Ground-state bootstrap of a ring of double wells

On the whole of ℝ⁴, with ħ = 1, H = ½(p_x² + p_y² + p_z² + p_w²) + V and
  V = −(x² + y² + z² + w²) + 0.25(x⁴ + y⁴ + z⁴ + w⁴) + 2(x²w² + x²y² + y²z² + z²w²).
Bound the ground energy E₀ on both sides.

Bounds, including derived ones, are rounded outwards (lower ones down, upper ones up). Widths and growth factors come from the printed numbers, and keep two significant digits.

Expanded, V = 0.25x⁴ + 2x²y² + 2x²w² + 0.25y⁴ + 2y²z² + 0.25z⁴ + 2z²w² + 0.25w⁴ − x² − y² − z² − w². The ground state is invariant under w → −w, z → −z, y → −y, x → −x, (y, w) → (w, y), (x, z) → (z, x) and (x, y, z, w) → (y, x, w, z). The partial derivatives of V are
  V_x = x³ + 4xy² + 4xw² − 2x
  V_y = 4x²y + y³ + 4yz² − 2y
  V_z = 4y²z + z³ + 4zw² − 2z
  V_w = 4x²w + 4z²w + w³ − 2w
Stationarity, ⟨[H, O]⟩ = 0, gives
  O = xp_x: ⟨p_x²⟩ = ⟨x⁴⟩ + 4⟨x²y²⟩ + 4⟨x²w²⟩ − 2⟨x²⟩
So E₀ = ⟨ε⟩, with ε = 0.75x⁴ + 6x²y² + 6x²w² + 0.75y⁴ + 6y²z² + 0.75z⁴ + 6z²w² + 0.75w⁴ − 2x² − 2y² − 2z² − 2w².

Every state has ⟨O†O⟩ ≥ 0, and the ground state also has ⟨O†[H, O]⟩ ≥ 0, as O cannot lower its energy. For O = ∂_x + W, with a polynomial W, these are ⟨P⟩ ≥ 0 and ⟨N⟩ ≥ 0, where
  P = xV_x + W² − W_x, N = ½V_xx − 2WV_x + 0.5|∇W|², and likewise in the other variables.

From below:
  O = ∂_x + 0.5x: P₁ = x⁴ + 4x²y² + 4x²w² − 1.75x² − 0.5
  O = ∂_y + 0.5y: P₂ = 4x²y² + y⁴ + 4y²z² − 1.75y² − 0.5
  O = ∂_z + 0.5z: P₃ = 4y²z² + z⁴ + 4z²w² − 1.75z² − 0.5
  O = ∂_w + 0.5w: P₄ = 4x²w² + 4z²w² + w⁴ − 1.75w² − 0.5
  ε − 0.5P₁ − 0.5P₂ − 0.5P₃ − 0.5P₄ = 0.25x⁴ + 2x²y² + 2x²w² + 0.25y⁴ + 2y²z² + 0.25z⁴ + 2z²w² + 0.25w⁴ − 1.125x² − 1.125y² − 1.125z² − 1.125w² + 1
This equals −1.6 + 1.751x²y² + 1.751y²z² + 1.751x²w² + 1.751z²w² + vᵀGv, where the positive pivots of G's Gaussian elimination show that it is a sum of squares:
  v = (w², z², y², x², 1), G = [0.25, 0.1245, 0, 0.1245, −0.5625; 0.1245, 0.25, 0.1245, 0, −0.5625; 0, 0.1245, 0.25, 0.1245, −0.5625; 0.1245, 0, 0.1245, 0.25, −0.5625; −0.5625, −0.5625, −0.5625, −0.5625, 2.6], pivots ≈ 0.25, 0.19, 0.17, 0.0040, 0.064
Hence E₀ ≥ −1.6.

From above:
  O = ∂_x + 3.9x: N₅ = −7.8x⁴ − 31.2x²y² − 31.2x²w² + 17.1x² + 2y² + 2w² + 6.605
  O = ∂_y + 3.9y: N₆ = −31.2x²y² − 7.8y⁴ − 31.2y²z² + 2x² + 17.1y² + 2z² + 6.605
  O = ∂_z + 3.9z: N₇ = −31.2y²z² − 7.8z⁴ − 31.2z²w² + 2y² + 17.1z² + 2w² + 6.605
  O = ∂_w + 3.9w: N₈ = −31.2x²w² − 31.2z²w² − 7.8w⁴ + 2x² + 2z² + 17.1w² + 6.605
  −ε − 0.1N₅ − 0.1N₆ − 0.1N₇ − 0.1N₈ = 0.03x⁴ + 0.24x²y² + 0.24x²w² + 0.03y⁴ + 0.24y²z² + 0.03z⁴ + 0.24z²w² + 0.03w⁴ − 0.11x² − 0.11y² − 0.11z² − 0.11w² − 2.642
This equals −2.9 + 0.211x²y² + 0.211y²z² + 0.211x²w² + 0.211z²w² + vᵀGv:
  v = (w², z², y², x², 1), G = [0.03, 0.0145, 0, 0.0145, −0.055; 0.0145, 0.03, 0.0145, 0, −0.055; 0, 0.0145, 0.03, 0.0145, −0.055; 0.0145, 0, 0.0145, 0.03, −0.055; −0.055, −0.055, −0.055, −0.055, 0.258], pivots ≈ 0.030, 0.023, 0.021, 0.0037, 0.053
Hence E₀ ≤ 2.9.

Give weight 1 to x, y, z and w and weight 2 to each momentum. Both conditions, for all O up to a total weight, and stationarity, for products of two such O, form a semidefinite program in the moments. Its least and greatest ⟨H⟩ bound E₀, and its duals are checked exactly. The width between the bounds is relative to the zero-point energy, E₀ − min V ≈ 3.22.

constraints | free moments | lower | upper | width | seconds
⟨V⟩ with position moments only | 4 | −2.0001 | none | — | 0.04
weight 2, without ⟨O†[H, O]⟩ ≥ 0 | 4 | −1.53 | none | — | 0.1
weight 2 (19 operators) | 4 | −1.53 | 2.73 | 1.3 | 0.1
weight 3 (55 operators) | 10 | 1.167 | 1.82 | 0.20 | 0.5
weight 4 (140 operators) | 22 | 1.2134 | 1.260 | 0.014 | 2
weight 5 (316 operators) | 43 | 1.215358 | 1.21598 | 1.9×10⁻⁴ | 4
weight 6 (660 operators) | 80 | 1.2153966 | 1.2154050 | 2.6×10⁻⁶ | 13
weight 7 (1284 operators) | 143 | 1.21539808 | 1.21539820 | 3.7×10⁻⁸ | 82

Trial states give E₀ ≤ 1.37 (Hartree product) and E₀ ≤ 1.21539838 (15 oscillator states a variable). The bootstrap's upper bound passes the first at weight 4.

With constraints left out at weight 5, each bound's distance from the opposite end of the best interval, [1.21539808, 1.21539820], grows by the factor in brackets:

restriction | lower | upper
momenta appear in no product | 1.160 (×1400) | 2.40 (×2000)
no product of two momenta | 1.2143 (×27) | 1.239 (×41)
no O above weight 2 mixes three variables | 1.21519 (×5.2) | 1.2221 (×12)
⟨O†[H, O]⟩ ≥ 0 only to weight 4, stationarity kept | 1.2134 (×50) | 1.260 (×77)
⟨O†O⟩ only to weight 4 | 1.21515 (×6.2) | 1.2240 (×15)

The same constraints bound other means. The further columns are uncertified.

mean of | certified at weight 5 | a loose optimum at weight 2, without ⟨O†[H, O]⟩ ≥ 0 | Hartree product state
x² | [0.41057, 0.41079] | 1.103 | 0.36
x²y² | [0.12526, 0.12532] | 0 within 10⁻⁴ | 0.13
y²w² | [0.18809, 0.18861] | 2.43 | 0.13
x⁴ | [0.49771, 0.49832] | 2.432 | 0.37
p_x² | [0.67887, 0.67911] | 0.23 | 0.70

The loose optimum has ⟨x⁴⟩/⟨x²⟩² = 2.00, while the true ratio is in [2.949, 2.957]. The covariance of x² and y² is in [−0.04349, −0.04324], so they are anticorrelated. The harmonic approximation min V + ½Σω, with min V ≈ −2 and ω ≈ 2, 2, 3.74, 3.74, gives 3.74, which is provably too high.